A one-dimensional cluster A₄B₂ with contact forces

The real line holds four bosons A of mass 1 and two bosons B of mass 1. H = Σpᵢ²/2mᵢ + Σgᵢⱼδ(xᵢ − xⱼ) over 15 pairs (ħ = 1), where g(AA) = −3, g(AB) = −1 and g(BB) = 1. Is A₄B₂ stable, and where is the bottom E of its spectrum?

Decimal bounds, including those on the margin of stability, are rounded outwards (lower ones down, upper ones up). Percentages come from the printed bounds.

A pair of reduced mass μ has the cusp exp(−κ|x|), with κ = −μg: κ(AA) = 3 × 1/2 = 3/2, κ(AB) = 1 × 1/2 = 1/2 and κ(BB) = −1 × 1/2 = −1/2. So A₂ is bound at −½ × 3/2 × 3 = −9/4 and AB is bound at −½ × 1/2 × 1 = −1/4.

Hall–Post: the internal kinetic energy is the sum of the pairs' relative ones with weights (mᵢ + mⱼ)/6, and each weight divides that pair's energy. Dropping the BB repulsion leaves E ≥ −6 × (9/4)/(1/3) − 8 × (1/4)/(1/3) = −93/2 = −46.5000.

Barta: E is at least the least Hψ/ψ of any positive ψ. The product ψ of the 15 cusps cancels every δ, and decays in each gap at the rate a = Σκ of the pairs spanning it. With vᵢ = −∂ᵢ ln ψ/mᵢ, the nine orderings up to reflection have
ordering | a | v | Hψ/ψ = −Σ½mv² | probability, rounded to sum to 1
AAAABB | 11/2, 8, 15/2, 4, 3/2 | −11/2, −5/2, 1/2, 7/2, 5/2, 3/2 | −115/4 | 0.1850
AAABAB | 11/2, 8, 15/2, 6, 3/2 | −11/2, −5/2, 1/2, 3/2, 9/2, 3/2 | −123/4 | 0.1234
AAABBA | 11/2, 8, 15/2, 6, 11/2 | −11/2, −5/2, 1/2, 3/2, 1/2, 11/2 | −139/4 | 0.0336
AABAAB | 11/2, 8, 15/2, 6, 3/2 | −11/2, −5/2, 1/2, 3/2, 9/2, 3/2 | −123/4 | 0.1234
AABABA | 11/2, 8, 15/2, 6, 11/2 | −11/2, −5/2, 1/2, 3/2, 1/2, 11/2 | −139/4 | 0.0336
AABBAA | 11/2, 8, 15/2, 8, 11/2 | −11/2, −5/2, 1/2, −1/2, 5/2, 11/2 | −147/4 | 0.0126
ABAAAB | 11/2, 6, 15/2, 6, 3/2 | −11/2, −1/2, −3/2, 3/2, 9/2, 3/2 | −115/4 | 0.1645
ABAABA | 11/2, 6, 15/2, 6, 11/2 | −11/2, −1/2, −3/2, 3/2, 1/2, 11/2 | −131/4 | 0.0224
BAAAAB | 3/2, 6, 15/2, 6, 3/2 | −3/2, −9/2, −3/2, 3/2, 9/2, 3/2 | −99/4 | 0.3015
The least value, in AABBAA, proves E ≥ −147/4 = −36.7500. The probabilities go as 1/Πa, halved for AABBAA, ABAABA and BAAAAB with no separate mirror image, and averaging with their unrounded values gives E ≤ −28.6316.

The v need not be a gradient. Squaring ∂ᵢ + mᵢvᵢ proves E ≥ −max Σ½mv² whenever the separation speeds of two neighbours, before and after their exchange, add up to at least −2g: 6 for AA, 2 for AB and −2 for BB. The optimum rounds to this, with v reversed and negated in mirror images.
ordering | v | Σ½mv²
AAAABB | −5.54, −2.54, 0.46, 3.46, 2.59, 1.59 | 29.2813
AAABAB | −5.45, −2.45, 0.55, 1.22, 4.09, 2.05 | 29.21325
AAABBA | −5.3, −2.3, 0.7, 1.62, 0.62, 4.66 | 29.2972
AABAAB | −5.34, −2.34, −0.07, 1.26, 4.26, 2.2 | 29.28565
AABABA | −5.19, −2.19, 0.27, 1.35, 0.85, 4.91 | 29.2291
AABBAA | −5, −2, 0.5, −0.5, 2, 5 | 29.25
ABAAAB | −5.23, −1.33, −1.6, 1.4, 4.4, 2.35 | 29.26215
ABAABA | −5.09, −1.04, −1.5, 1.5, 1.04, 5.09 | 29.2397
BAAAAB | −2.6, −4.5, −1.5, 1.5, 4.5, 2.6 | 29.26
In AAAABB, for instance, AA has 2 × 3 = 6, AB has −0.87 + 2.87 = 2 with AAABAB and BB has 2 × (−1) = −2. Hence E ≥ −29.2972.

For an upper bound, let the rate in a gap depend freely on the two groups that it separates: a = 5.4 for A–A₃B₂, 2.1 for B–A₄B, 7.9 for A₂–A₂B₂, 6.5 for AB–A₃B, 4.5 for B₂–A₄, 7.6 for A₃–AB₂ and 7.9 for A₂B–A₂B.
ordering | probability | v | Σ½mv² | contacts Σga
AAAABB | 0.2000 | −5.4, −2.5, 0.3, 3.1, 2.4, 2.1 | 27.64 | −16.2 − 23.7 − 22.8 − 4.5 + 2.1 = −65.1
AAABAB | 0.1384 | −5.4, −2.5, 0.3, 1.1, 4.4, 2.1 | 30.24 | −16.2 − 23.7 − 7.6 − 6.5 − 2.1 = −56.1
AAABBA | 0.0538 | −5.4, −2.5, 0.3, 1.1, 1.1, 5.4 | 33.54 | −16.2 − 23.7 − 7.6 + 6.5 − 5.4 = −46.4
AABAAB | 0.1332 | −5.4, −2.5, 0, 1.4, 4.4, 2.1 | 30.57 | −16.2 − 7.9 − 7.9 − 19.5 − 2.1 = −53.6
AABABA | 0.0518 | −5.4, −2.5, 0, 1.4, 1.1, 5.4 | 33.87 | −16.2 − 7.9 − 7.9 − 6.5 − 5.4 = −43.9
AABBAA | 0.0213 | −5.4, −2.5, 0, 0, 2.5, 5.4 | 35.41 | −16.2 − 7.9 + 7.9 − 7.9 − 16.2 = −40.3
ABAAAB | 0.1619 | −5.4, −1.1, −1.4, 1.4, 4.4, 2.1 | 29.03 | −5.4 − 6.5 − 23.7 − 19.5 − 2.1 = −57.2
ABAABA | 0.0315 | −5.4, −1.1, −1.4, 1.4, 1.1, 5.4 | 32.33 | −5.4 − 6.5 − 23.7 − 6.5 − 5.4 = −47.5
BAAAAB | 0.2081 | −2.1, −4.4, −1.4, 1.4, 4.4, 2.1 | 25.73 | −2.1 − 19.5 − 23.7 − 19.5 − 2.1 = −66.9
The unrounded entries give E ≤ −29.0598, and sums of 3, 8 and 24 such functions, which lack in–out correlation between identical particles, give −29.0986, −29.1173 and −29.1329 (0.93 s).

Against E ≤ −29.1329, relative gaps are 60% for Hall–Post, 26% for Barta and 0.44% for the unrounded v, whose bound is −29.2611 (20 ms). Dropping the BB repulsion lowers that to −30.240. Uncertified, the optimum's multipliers (and the trial state) give probability 0.212 (0.203) to AAAABB, 0.161 (0.191) to BAAAAB and 0.160 (0.162) to ABAAAB, the trial state's three likeliest orderings, while ⟨δ⟩ is 2.63 (2.62) for AA, 1.51 (1.50) for AB and 0.83 (0.90) for BB.

The same bound on the fragments gives thresholds of at least −26.3210 for B + A₄B, −45/2 for B₂ + A₄, at least −12.7110 for A + A₃B₂, at least −11.4100 for AB + A₃B, at least −9.4445 for A₃ + AB₂, at least −6.4396 for A₂B + A₂B and at least −6.1079 for A₂ + A₂B₂. So A₄B₂ is stable, by at least 2.8119, or about 9.7% of |E|.